Casimir bounds for Ni₁₀ as a 10-site fragment of the face-centred cubic lattice

All 10 sites are Ni²⁺ (s = 1). H = Σ J Sᵢ·Sⱼ over 22 bonds (model values, cm⁻¹):
J = 12 on 1–2, 1–3, 1–4, 1–5, 2–5, 2–6, 2–7, 3–5, 4–5, 4–6, 4–9, 5–7, 5–9, 6–7, 6–8, 6–9, 6–10, 7–10, 8–10, 9–10
J = −8 on 2–4, 7–9
Bound E₀, the lowest of its 59,049 energies, by splitting H into solvable pieces.

Bounds are rounded outwards (lower ones down, upper ones up). Gaps, the slack and its shares come from the printed numbers.

If H is a sum of pieces, E₀ is at least the sum of their lowest eigenvalues. S(A) sums the spins on the sites A, so S(A)² = Σ s(s+1) + 2Σ Sᵢ·Sⱼ. Two such spins of sizes a and b, coupled to c (written a ⊗ b → c), have S(A)·S(B) = [c(c+1) − a(a+1) − b(b+1)]/2. Images are under the 4 symmetries generated by (2 4)(7 9) and (1 10)(2 7)(3 8)(4 9)(5 6).

Minimizing each bond, E₀ ≥ −20×12×1×(1 + 1) − 2×8×1×1 = −496. That would need S₅·S(1,2,3,4,7,9) = −6×2 = −12, below its minimum −7.

A star is a site with some of its neighbours. A linear program shares the couplings among stars:
  6 S₅·S(1,2,3,4,7,9) ≥ −6×1×(6 + 1) = −42; likewise S₆·S(2,4,7,8,9,10)
  6 S₁·S(2,3,4,5) ≥ −6×1×(4 + 1) = −30; likewise S₁₀·S(6,7,8,9)
  6 S₂·S(1,5,6,7) ≥ −6×1×(4 + 1) = −30; likewise S₄·S(1,5,6,9), S₇·S(2,5,6,10) and S₉·S(4,5,6,10)
  6 S₃·S(1,5) ≥ −6×1×(2 + 1) = −18; likewise S₈·S(6,10)
  −8 S₂·S₄ ≥ −8×1×1 = −8; likewise S₇·S₉
Pairs in several pieces get their full J: 2×6 = 12 on 1–2, 1–3, 1–5, 2–5, 2–6, 2–7, 3–5 (and pairs equivalent by symmetry). So E₀ ≥ −2×42 − 2×30 − 4×30 − 2×18 − 2×8 = −316. No weights do better: ⟨Sᵢ·Sⱼ⟩ = −1 on 1–2, 1–4, 2–5, 2–6, 4–5, 4–6, 5–7, 5–9, 6–7, 6–9, 7–10, 9–10; −1.5 on 1–3, 1–5, 3–5, 6–8, 6–10, 8–10; 1 on 2–4, 7–9; −2 on 2–7, 4–9 obeys all such inequalities at this energy. But it makes S(1,3,5)² = 6 + 2×(−3×1.5) = −3, below its minimum 0.

Adding triangles and tetrahedra:
  6 S₁·S(2,3,4) ≥ −6×1×(3 + 1) = −24; likewise S₁₀·S(7,8,9)
  3 S(1,2,4,5)² ≥ 0; likewise S(6,7,9,10)²
  6 S₅·S(3,7,9) ≥ −6×1×(3 + 1) = −24; likewise S₆·S(2,4,8)
  3 S(1,3,5)² ≥ 0; likewise S(6,8,10)²
  3 S(2,5,7)² ≥ 0; likewise S(2,6,7)², S(4,5,9)² and S(4,6,9)²
  −14 S₂·S₄ ≥ −14×1×1 = −14; likewise S₇·S₉
Pairs in several pieces get their full J: 2×6 = 12 on 1–2, 1–3, 1–5, 2–5, 2–6, 2–7, 3–5; 6 − 14 = −8 on 2–4 (and pairs equivalent by symmetry). Subtract the squares' s(s+1) terms, 78×2 = 156. So E₀ ≥ −2×24 − 2×24 − 2×14 − 156 = −280. Bicliques such as S(2,9)·S(4,5,6,7) gain nothing.

S(A)², S(B)² and S(A)·S(B) commute, so mixed pieces are solvable too, bonded or not:
  12 S₅·S(1,2,3,4,7,9) + 1.65 S(1,2,3,4,7,9)² is least at 1 ⊗ 3 → 2: 12×(−4) + 1.65×12 = −28.2 [2 images]
  7.05 S₁·S(2,3,4) − 0.25 S(2,3,4)² is least at 1 ⊗ 3 → 2: 7.05×(−4) − 0.25×12 = −31.2 [2 images]
  −1.45 S(1,3)·S(7,9) + 0.825 S(1,3)² − 3.875 S(7,9)² is least at 1 ⊗ 2 → 3: −1.45×2 + 0.825×2 − 3.875×6 = −24.5 [2 images]
  −3.3 S₂·S(4,9,10) + 0.825 S(4,9,10)² is least at 1 ⊗ 2 → 3: −3.3×2 + 0.825×6 = −1.65 [4 images]
  −2.1 S(2,7)·S(3,8) + 1.05 S(2,7)² + 0.35 S(3,8)² is least at 2 ⊗ 2 → 4: −2.1×4 + 1.05×6 + 0.35×6 = 0 [2 images]
  −0.7 S₃·S(2,4,8) + 0.125 S(2,4,8)² is least at 1 ⊗ 2 → 3: −0.7×2 + 0.125×6 = −0.65 [2 images]
  −0.2 S₁·S₇ ≥ −0.2×1×1 = −0.2; likewise S₁·S₉, S₂·S₁₀ and S₄·S₁₀
Pairs in several pieces get their full J: 7.05 + 3.3 + 1.65 = 12 on 1–2, 1–3; 3.3 + 1.65 − 0.2 − 1.45 − 3.3 = 0 on 1–7; 3.3 − 0.5 − 0.7 − 2.1 = 0 on 2–3; 2×3.3 + 0.25 − 0.5 − 2×3.3 − 7.75 = −8 on 2–4; 2×3.3 + 2.1 + 2×1.65 = 12 on 2–7; 3.3 + 0.25 − 1.45 − 2.1 = 0 on 2–8; 2×3.3 − 2×3.3 = 0 on 2–9; 2×0.7 − 2×0.7 = 0 on 3–8 (and pairs equivalent by symmetry). Subtract the squares' s(s+1) terms, 22.35×2 = 44.7. So E₀ ≥ −2×28.2 − 2×31.2 − 2×24.5 − 4×1.65 − 2×0.65 − 4×0.2 − 44.7 = −221.2.

Any state's mean energy bounds E₀ from above. A collinear state with 2, 3, 4, 7, 8, 9 down frustrates 1–5, 2–7, 4–9, 6–10 and gives −16×12 − 2×8 + 4×12 = −160. In a coupled state Sᵢ acts as gᵢS(A) (projection theorem), with g = 1 at first. Joining A to B adds the energy K times the product S(A)·S(B), where K = Σ J gᵢgⱼ over the bonds between them:
  Align S(2,3,4) to 3: g = 1/3, inner bonds −8×1 = −8.
  Align S(5,6) to 2: g = 1/2.
  Align S(7,8,9) to 3: g = 1/3, inner bonds −8×1 = −8.
  S(7,8,9) with S₁₀, 3 ⊗ 1 → 2: product (6 − 12 − 2)/2 = −4, K = 3×12×(1/3) = 12, energy −48; g scales by (12 − 4)/6 = 4/3 and −1/3.
  S₁ with S(2,3,4), 1 ⊗ 3 → 2: product (6 − 2 − 12)/2 = −4, K = 3×12×(1/3) = 12, energy −48; g scales by (2 − 4)/6 = −1/3 and 4/3.
  S(1,2,3,4) with S(7,8,9,10), 2 ⊗ 2 → 4: product (20 − 6 − 6)/2 = 4, K = 2×12×(4/9)×(4/9) = 128/27, energy 512/27; g scales by 1/2 and 1/2.
  S(1,2,3,4,7,8,9,10) with S(5,6), 4 ⊗ 2 → 2: product (6 − 20 − 6)/2 = −10, K = 2×12×(−1/6)×(1/2) + 10×12×(2/9)×(1/2) = 34/3, energy −340/3.
So E₀ ≤ −2×8 − 2×48 + 512/27 − 340/3 = −5572/27, with S = 2.

method | certified E₀ | relative gap to −210.00
22 bonds | ≥ −496.00 | 136%
+ 242 stars | ≥ −316.00 | 50%
+ 18 triangles and tetrahedra | ≥ −280.00 | 33%
+ 54 bicliques | ≥ −280.00 | 33%
18 pieces as above | ≥ −221.20 | 5.3%
best mixed pieces found (0.2 s) | ≥ −218.98 | 4.3%
SDP, ⟨O†O⟩ ≥ 0 for O linear in the spins (18 moments, <0.1 s) | ≥ −323.03 | 54%
SDP, O quadratic (336 moments, 0.2 s) | ≥ −211.90 | 0.90%
collinear | ≤ −160.00 | 24%
coupled | ≤ −206.37 | 1.7%
matrix-product state (71 multiplets kept, S = 2, 0.7 s) | ≤ −210.00 | 0

Uncertified ⟨Sᵢ·Sⱼ⟩, averaged over images, in the matrix-product state (coupled state in brackets): −1.335 (−1.333) on 1–2, −1.248 (−1.333) on 1–3, 0.678 (0.833) on 1–5, 0.999 (1.000) on 2–4, −0.992 (−1.111) on 2–5, −1.162 (−1.111) on 2–6, 0.583 (0.790) on 2–7, −1.119 (−1.111) on 3–5. The last split's slack, −210 + 221.2 = 11.2, divides among its pieces by how far their means in that state (from unrounded correlations) exceed their minima:
piece | mean | minimum | share with images
−1.45 S(1,3)·S(7,9) + 0.825 S(1,3)² − 3.875 S(7,9)² | −23.12 | −24.5 | 25%
12 S₅·S(1,2,3,4,7,9) + 1.65 S(1,2,3,4,7,9)² | −26.9 | −28.2 | 23%
−3.3 S₂·S(4,9,10) + 0.825 S(4,9,10)² | −1.05 | −1.65 | 21%
7.05 S₁·S(2,3,4) − 0.25 S(2,3,4)² | −30.58 | −31.2 | 11%
−0.2 S₁·S₇ | 0.06 | −0.2 | 9%
−2.1 S(2,7)·S(3,8) + 1.05 S(2,7)² + 0.35 S(3,8)² | 0.44 | 0 | 8%
−0.7 S₃·S(2,4,8) + 0.125 S(2,4,8)² | −0.53 | −0.65 | 2%
Rounding makes the shares total 99%.